When does the tail 1/r⁴ + 1/r¹² outside a hard core first bind in the s wave? Pointwise and averaged bounds

Take H = −∇² − g v(r) (ħ = 1, mass ½) in the continuum in three dimensions, with v(r) = 1/r⁴ + 1/r¹² outside a hard core at r = 1, where the wavefunction vanishes. Bound states with ℓ = 0 appear at g = g₁, g₂, …. Write the radial function at zero energy as f/r, and bound g₁ by iterating from f₀ = 1. Compare the start 1 − 1/r⁴, and the case of ℓ = 1.

Bounds are rounded outwards (lower ones down, upper ones up), and Temple's parameter ρ is rounded down. Errors and gaps come from the printed numbers.

Let h = Gf be the bounded solution of −h″ = v f with h(1) = 0. G has a positive kernel and eigenvalues 1/gⱼ, so g₁ lies between the extremes of f/Gf for any positive f (Collatz–Wielandt). Put fₙ₊₁ = Gfₙ.

v f₀ = 1/r⁴ + 1/r¹²
f₁ = 29/165 − 1/(6r²) − 1/(110r¹⁰)
f₀/f₁ has its minimum 1/(29/165) = 165/29 ≈ 5.6897 at r = ∞, and diverges at r = 1. Indeed f₀ − (165/29)f₁ = z²(55 + 3z⁸)/58 ≥ 0, with z = 1/r.
v f₁ = 29/(165r⁴) − 1/(6r⁶) + 29/(165r¹²) − 29/(165r¹⁴) − 1/(110r²²)
f₂ = 106081/4954950 − 29/(990r²) + 1/(120r⁴) − 29/(18150r¹⁰) + 29/(25740r¹²) + 1/(46200r²⁰)
f₁/f₂ has its minimum (29/165)/(106081/4954950) = 870870/106081 ≈ 8.2095 at r = ∞, and has its maximum, from the slopes, (14/33)/(13516/495495) = 105105/6758 ≈ 15.553 at r = 1. Indeed f₁ − (870870/106081)f₂ = z²(1 − z²)(469810 + 34375z² + 34375z⁴ + 34375z⁶ + 60001z⁸ + 1131z¹⁰ + 1131z¹² + 1131z¹⁴ + 1131z¹⁶)/6364860 ≥ 0, with z = 1/r. Then f₃ and f₄ are found in the same way, but not written out.

G is symmetric, so aᵢ₊ⱼ = ∫₁^∞ v fᵢ fⱼ dr depends only on i + j, and each aₖ/aₖ₊₁ is a Rayleigh quotient above g₁.
a₀ = 1/3 + 1/11 = 14/33 ≈ 0.4242424
a₁ = 29/495 − 1/30 + 29/1815 − 29/2145 − 1/2310 = 13516/495495 ≈ 0.02727777, a₀/a₁ = 105105/6758 ≈ 15.55268
a₂ ≈ 0.0026435317, a₁/a₂ = 1215665/117812 ≈ 10.31869
a₃ ≈ 0.00027191202, a₂/a₃ ≈ 9.722011
a₄ ≈ 0.000028327097, a₃/a₄ ≈ 9.599008

Temple's inequality needs a number ρ ≤ g₂. Here Tr G = ∫₁^∞ r v (1 − 1/r) dr = 29/165 ≈ 0.17576, so g₁ ≤ a₁/a₂ ≤ 10.319 gives g₂ ≥ 1/(29/165 − 1/10.319) ≥ 12.6. Likewise Tr G² = 394/33033 ≈ 0.011927 gives g₂ ≥ 19.8. With ρ = 19.8, g₁ ≥ (ρaₖ₊₁ − aₖ)/(ρaₖ₊₂ − aₖ₊₁) if the numerator is positive, and k = 0 gives about 0.115857/0.0250642. The row for fₙ gives the extremes of fₙ₋₁/fₙ, and then Temple's lower and Rayleigh's upper bound from the unrounded moments up to a₂ₙ, each pair with its relative gap.

iterate | least ratio | greatest | gap/g₁ | Temple | Rayleigh | gap/g₁
f₁ | 5.68 | none | open | 4.62 | 10.32 | 60%
f₂ | 8.20 | 15.56 | 77% | 9.483 | 9.600 | 1.2%
f₃ | 9.14 | 10.32 | 12% | 9.5554 | 9.5624 | 0.073%
f₄ | 9.43 | 9.73 | 3.1% | 9.55952 | 9.55998 | 0.0048%

A validated node count gives 9.559805 < g₁ < 9.559806, and g₂ ≈ 36.72. Measured from the middle of that interval, the last step divided the least ratio's error by 3.2 and Rayleigh's by 15. Knowing g₂ ≥ 36.7 would raise Temple's bound at f₂ to 9.5554, and cut its error from 0.80% to 0.046%.

Starting instead from f₀ = 1 − 1/r⁴:
v f₀ = 1/r⁴ − 1/r⁸ + 1/r¹² − 1/r¹⁶
f₁ = 34/231 − 1/(6r²) + 1/(42r⁶) − 1/(110r¹⁰) + 1/(210r¹⁴)
f₀/f₁ has its minimum 1/(34/231) = 231/34 ≈ 6.7941 at r = ∞, and has its maximum, from the slopes, 4/(248/1155) = 1155/62 ≈ 18.629 at r = 1. Indeed f₀ − (231/34)f₁ = z²(1 − z²)(385 + 45z² − 10z⁴ − 10z⁶ + 11z⁸ + 11z¹⁰)/340 ≥ 0, with z = 1/r. Then f₂ is found in the same way, but not written out.
a₀ = 1/3 − 2/7 + 2/11 − 2/15 + 1/19 = 1088/7315 ≈ 0.1487355
a₁ ≈ 0.014698796, a₀/a₁ ≈ 10.11889
a₂ ≈ 0.0015155855, a₁/a₂ ≈ 9.698427
So a₁/a₂ gives g₁ ≤ 9.70, an error of 1.5% instead of 8.0%, and f₁/f₂ lies between 8.74 and 10.92, a gap of 23% instead of 77%.

For ℓ = 1, the radial function is f/r², −h″ + 2h′/r = v f with h(1) = 0, and aᵢ₊ⱼ = ∫₁^∞ v fᵢ fⱼ dr/r². From f₀ = 1:
v f₀ = 1/r⁴ + 1/r¹²
f₁ = 7/65 − 1/(10r²) − 1/(130r¹⁰)
f₀/f₁ has its minimum 1/(7/65) = 65/7 ≈ 9.2857 at r = ∞, and diverges at r = 1. Indeed f₀ − (65/7)f₁ = z²(13 + z⁸)/14 ≥ 0, with z = 1/r.
v f₁ = 7/(65r⁴) − 1/(10r⁶) + 7/(65r¹²) − 7/(65r¹⁴) − 1/(130r²²)
f₂ = 90743/12244050 − 7/(650r²) + 1/(280r⁴) − 7/(8450r¹⁰) + 7/(11700r¹²) + 1/(59800r²⁰)
f₁/f₂ has its minimum (7/65)/(90743/12244050) = 1318590/90743 ≈ 14.531 at r = ∞, and has its maximum, from the slopes, (18/65)/(16372/2040675) = 282555/8186 ≈ 34.517 at r = 1. Indeed f₁ − (1318590/90743)f₂ = z²(1 − z²)(102518 + 8333z² + 8333z⁴ + 8333z⁶ + 16219z⁸ + 441z¹⁰ + 441z¹² + 441z¹⁴ + 441z¹⁶)/1814860 ≥ 0, with z = 1/r.
a₀ = 1/5 + 1/13 = 18/65 ≈ 0.2769231
a₁ = 7/325 − 1/70 + 7/845 − 7/975 − 1/2990 = 16372/2040675 ≈ 0.008022836, a₀/a₁ = 282555/8186 ≈ 34.51686
a₂ ≈ 0.00037188565, a₁/a₂ ≈ 21.57339
a₃ ≈ 0.000018804441, a₂/a₃ ≈ 19.77648
a₄ ≈ 9.7392685×10⁻⁷, a₃/a₄ ≈ 19.30786
Tr G² = 19742/6122025 ≈ 0.0032247 and g₁ ≤ a₁/a₂ ≤ 21.58 allow ρ = 30.4. Temple's quotient at f₂ is about 0.000199769/0.0000108029, so the moments give 18.49 ≤ g₁ ≤ 19.31, while f₁/f₂ lies between 14.5 and 34.6. These gaps are 4.3% and 105% of the node count's g₁ ≈ 19.09.